Band minimum with Rashba spin–orbit coupling, in a hexagonal lattice with plane group p6mm

A spin-½ particle in the infinite plane has H = p² + 0.8 p₁σy − 0.8 p₂σx + V, where p₁ and p₂ are the components of −i∇ along ∇x and across it (on the side of ∇y), and

V = 0.3 C₁ + 0.1 C₂
C₁ = cos x + cos y + cos(x − y)
C₂ = cos(4x − 2y) + cos(2x − 4y) + cos(2x + 2y)

The coordinates are the phases bᵢ·r of the cell's reciprocal basis, so ∇² = ∂x² + ∂x∂y + ∂y², with energies in units of ħ²b₁²/2m. Reciprocal vectors G = (h, j) have integer entries, and |G|² = h² + hj + j². Bound its least energy E₁ over all Bloch vectors.

Bounds are rounded outwards (lower ones down, upper ones up), and squared distances are rounded up. Percentages come from the printed numbers.

Term by term V ≥ −(0.3×3 + 0.1×3) = −1.2, and subdividing the cell proves V ≥ v = −0.48. First bound E₀, the least energy of p² + V, whose eigenfunction is positive and so fully symmetric.

function | t = p² | mean square
f₁ = 1 | 0 | 1
f₂ = cos x + cos y + cos(x − y) | 1 | 3/2
f₃ = cos(2x − y) + cos(x − 2y) + cos(x + y) | 3 | 3/2
f₄ = cos 2x + cos 2y + cos(2x − 2y) | 4 | 3/2
f₅ = cos(3x − 2y) + cos(3x − y) + cos(2x − 3y) + cos(2x + y) + cos(x − 3y) + cos(x + 2y) | 7 | 3
f₆ = cos(4x − 2y) + cos(2x − 4y) + cos(2x + 2y) | 12 | 3/2
f₇ = cos(4x − 3y) + cos(4x − y) + cos(3x − 4y) + cos(3x + y) + cos(x − 4y) + cos(x + 3y) | 13 | 3
f₈ = cos(5x − 3y) + cos(5x − 2y) + cos(3x − 5y) + cos(3x + 2y) + cos(2x − 5y) + cos(2x + 3y) | 19 | 3

C₁f₁ = f₂
C₂f₁ = f₆
Vf₁ = 0.3 f₂ + 0.1 f₆
C₁f₂ = (3/2) f₁ + f₂ + f₃ + (1/2) f₄
C₂f₂ = (1/2) f₅ + (1/2) f₇ + (1/2) f₈
Vf₂ = 0.45 f₁ + 0.3 f₂ + 0.3 f₃ + 0.15 f₄ + 0.05 f₅ + 0.05 f₇ + 0.05 f₈

Orthogonal to f₁ and f₂, p² + V ≥ t + v ≥ 3 − 0.48 = 2.52. So E = −0.101 is a lower bound if the Schur complement of p² + V − E on f₁ and f₂ is nonnegative. Each other function lowers that by at most the product of its couplings over t + v − E, which leaves [[a, b], [b, c]], with
a = 0.101 − 0.015/11.621 ≥ 0.0997
c = 2.1015 − 0.135/2.621 − 0.03375/3.621 − 0.0075/6.621 − 0.0075/12.621 − 0.0075/18.621 ≥ 2.0385
b = 0.45
As a > 0 and ac ≥ b², E₀ ≥ −0.101. From above, f₁ + u f₂ has energy (0.9 u + 1.95 u²)/(1 + 1.5 u²), and u = −0.21 gives E₀ ≤ −0.096. More functions give −0.1001 ≤ E₀ ≤ −0.1000.

Without V the least energy is min [p² − 0.8 |p|] = −0.16, so E₁ ≥ −0.640. Multiplying the minimizing spinor plane wave by that eigenfunction gives E₁ ≤ E₀ − 0.16 ≤ −0.260. Completing squares, H = (p₁ + 0.4σy)² + (p₂ − 0.4σx)² − 0.32 + V. A gauge field, even a matrix one, can't bring the kinetic energy below that of the spinor's modulus, so this diamagnetic inequality gives E₁ ≥ E₀ − 0.32 ≥ −0.421. Or give a share s of p² to the spin terms and the rest to V, and add the two parts' least energies. These rows include the best of s = 0.1, 0.2, …, 0.9:

s | spin part ≥ | lattice part ≥ | E₁ ≥
0.5 | −0.320 | −0.154 | −0.474
0.7 | −0.229 | −0.195 | −0.424
0.9 | −0.178 | −0.273 | −0.451

V's symmetries, with the spin turned to match, and time reversal leave 1/12 of the zone, a triangle with corners Γ = (0, 0), M = (1/2, 0) and K = (1/3, 1/3). Keep 146 spinor waves, and use H ≥ p² − 0.8 |p| − 0.48 on the rest, with |p| ≥ |G| − max |k|, in a Schur complement at energy 0.4, to get a lower matrix. Cut the domain into cells, and let μ be the lower matrix's least eigenvalue at k, which is at most the lowest band there. For any point c, μ − |k − c|² is concave in k, so its least value at the corners bounds the whole cell. With rounded entries, eight triangles give E₁ ≥ −0.318:

corners | μ there | c | squared distance to c | least difference
Γ, M, (1/6, 1/6) | −0.153, −0.280, −0.278 | (0.34, 0.08) | 0.150, 0.020, 0.023 | −0.303
(1/6, 1/6), (1/3, 1/12), (1/4, 1/4) | −0.278, −0.290, −0.307 | (0.26, 0.23) | 0.019, 0.017, 0.001 | −0.308
(1/4, 1/4), (1/3, 1/12), (1/3, 5/24) | −0.307, −0.290, −0.309 | (0.31, 0.22) | 0.003, 0.017, 0.001 | −0.310
(1/4, 1/4), (1/3, 5/24), K | −0.307, −0.309, −0.316 | (0.31, 0.31) | 0.011, 0.009, 0.002 | −0.318
(1/3, 1/12), (5/12, 1/6), (1/3, 5/24) | −0.290, −0.307, −0.309 | (0.36, 0.2) | 0.018, 0.003, 0.001 | −0.310
(1/3, 1/12), M, (5/12, 1/6) | −0.290, −0.280, −0.307 | (0.41, 0.16) | 0.018, 0.020, 0.001 | −0.308
(1/3, 5/24), (3/8, 1/4), K | −0.309, −0.314, −0.316 | (0.33, 0.3) | 0.009, 0.003, 0.002 | −0.318
(1/3, 5/24), (5/12, 1/6), (3/8, 1/4) | −0.309, −0.307, −0.314 | (0.37, 0.25) | 0.005, 0.006, 0.001 | −0.315

Ritz's value at K gives E₁ ≤ −0.315787. The slack is the distance to the best upper bound, as a share of E₀ − E₁ ≈ 0.216. Now bisect the worst cell repeatedly, each half keeping its parent's bound if that is better. Here the corner values and distances aren't rounded.

method | E₁ ≥ | slack | time
diamagnetic | −0.421 | 49% | –
sharing, s = 0.7 | −0.424 | 50% | –
one triangle | −0.338 | 10% | 26 ms
eight triangles | −0.3173 | 0.70% | 0.3 s
30 triangles | −0.315796 | 0.0042% | 0.99 s

So −0.315796 ≤ E₁ ≤ −0.315787. At Γ the band is at least −0.153, so the minimum isn't there. The spin terms gain between 1.34 and 1.35 times what they do without V. At other couplings:

spin–orbit terms times | E₀ − E₁ | without V | a near-best k
0.5 | [0.045, 0.046] | 0.040 | (0.13, 0.11)
1 | [0.215, 0.216] | 0.160 | (0.33, 0.33)
1.5 | [0.453, 0.454] | 0.360 | (0.33, 0.33)